A ring of 26 squares around 1/6 of a flux quantum

· A B C D · ·
· E F G H I ·
J K ○ ○ ○ L ·
M N O ○ P Q R
S T U V W X Y
· · Z · · · ·

A flux f = 1/6 threads the hole ○, and the lettered unit squares are field-free, with Neumann walls. Bound the lowest eigenvalue λ₁ of the continuum magnetic Laplacian.

Bounds, including those on the difference between two levels, are rounded outwards (lower ones down, upper ones up). Gaps and that difference come from the printed bounds.

For an upper bound, let ψ have constant modulus, and let its phase change only across the strips from the hole to the outside: L and V of length 1; BF, CG, DH, JK and PW of length 2; MNO, OUZ and PQR of length 3. They cross at right angles in O and P, and add like resistors, to Σ1/length = 11/2, so λ₁ ≤ (π/3)²/(26×11/2) ≤ 0.00767.

From below, split ψ into its means on the squares and a remainder, which costs at least π². That gives 1/λ₁ ≤ 1/a + 1/π², where a is the lowest level of the squares' graph Laplacian, with the phase π/3 on UV. Less 0.00404, that matrix has these Gaussian pivots:

square | neighbours | diagonal | pivot
A | B E | 1.99596 | 1.996
B | A C F | 2.99596 | 2.495
C | B D G | 2.99596 | 2.595
D | C H | 1.99596 | 1.611
E | A F K | 2.99596 | 2.375
F | B E G | 2.99596 | 1.872
G | C F H | 2.99596 | 1.691
H | D G I | 2.99596 | 1.334
I | H L | 1.99596 | 1.246
J | K M | 1.99596 | 1.996
K | E J N | 2.99596 | 1.688
L | I Q | 1.99596 | 1.166
M | J N S | 2.99596 | 2.343
N | K M O T | 3.99596 | 2.664
O | N U | 1.99596 | 1.621
P | Q W | 1.99596 | 1.996
Q | L P R X | 3.99596 | 2.627
R | Q Y | 1.99596 | 1.615
S | M T | 1.99596 | 1.424
T | N S U | 2.99596 | 1.419
U | O T V Z | 3.99596 | 2.087
V | U W | 1.99596 | 1.517
W | P V X | 2.99596 | 1.705
X | Q W Y | 2.99596 | 1.604
Y | R X | 1.99596 | 0.263
Z | U | 0.99596 | 0.00018

All 26 are positive, so a > 0.00404 and λ₁ ≥ 0.00403. On Crouzeix–Raviart triangles of diameter h:

h | edges | Liu's bound | linear Ritz | gap/Ritz | time
1 | 174 | 0.00447 | 0.00569 | 21% | 30 ms
1/2 | 660 | 0.00476 | 0.00526 | 9.5% | 60 ms
1/4 | 2568 | 0.00490 | 0.00510 | 3.9% | 0.1 s
1/8 | 10128 | 0.004957 | 0.005036 | 1.6% | 0.5 s

Given Liu's bound on a higher level, Lehmann–Goerisch with quartic elements encloses two.

f | graph bound | given | λ₁ | λ₂ | strips' bound
1/16 | 0.000570 | λ₃ ≥ 0.181 | 0.0007046 to 0.0007047 | 0.1437 to 0.1438 | π²/9152 ≤ 0.00108
1/8 | 0.00227 | λ₃ ≥ 0.196 | 0.002814 to 0.002815 | 0.1284 to 0.1285 | π²/2288 ≤ 0.00432
1/6 | 0.00403 | λ₃ ≥ 0.207 | 0.004995 to 0.004996 | 0.1179 to 0.1180 | π²/1287 ≤ 0.00767
1/4 | 0.00904 | λ₃ ≥ 0.226 | 0.01118 to 0.01119 | 0.09749 to 0.09750 | π²/572 ≤ 0.0173
3/8 | 0.0199 | λ₃ ≥ 0.249 | 0.02477 to 0.02479 | 0.06966 to 0.06968 | 9π²/2288 ≤ 0.0389
7/16 | 0.0264 | λ₃ ≥ 0.255 | 0.03303 to 0.03304 | 0.05780 to 0.05781 | 49π²/9152 ≤ 0.0529
1/2 | 0.0308 | λ₃ ≥ 0.257 | 0.03883 to 0.03884 | 0.05078 to 0.05079 | π²/143 ≤ 0.0691

At f = 1/2 they avoid crossing by 0.0119 to 0.0120, and the lower quartic state has these probabilities, in percent and uncertified:

  · 5.2 4.4 3.3 2.4   ·   ·
  · 5.6 4.5 3.2 1.7 0.5   ·
7.0 6.5   ○   ○   ○ 0.1   ·
7.2 6.8 6.3   ○ 1.1 0.6 0.6
7.3 6.8 5.8 3.6 1.8 1.0 0.8
  ·   · 5.9   ·   ·   ·   ·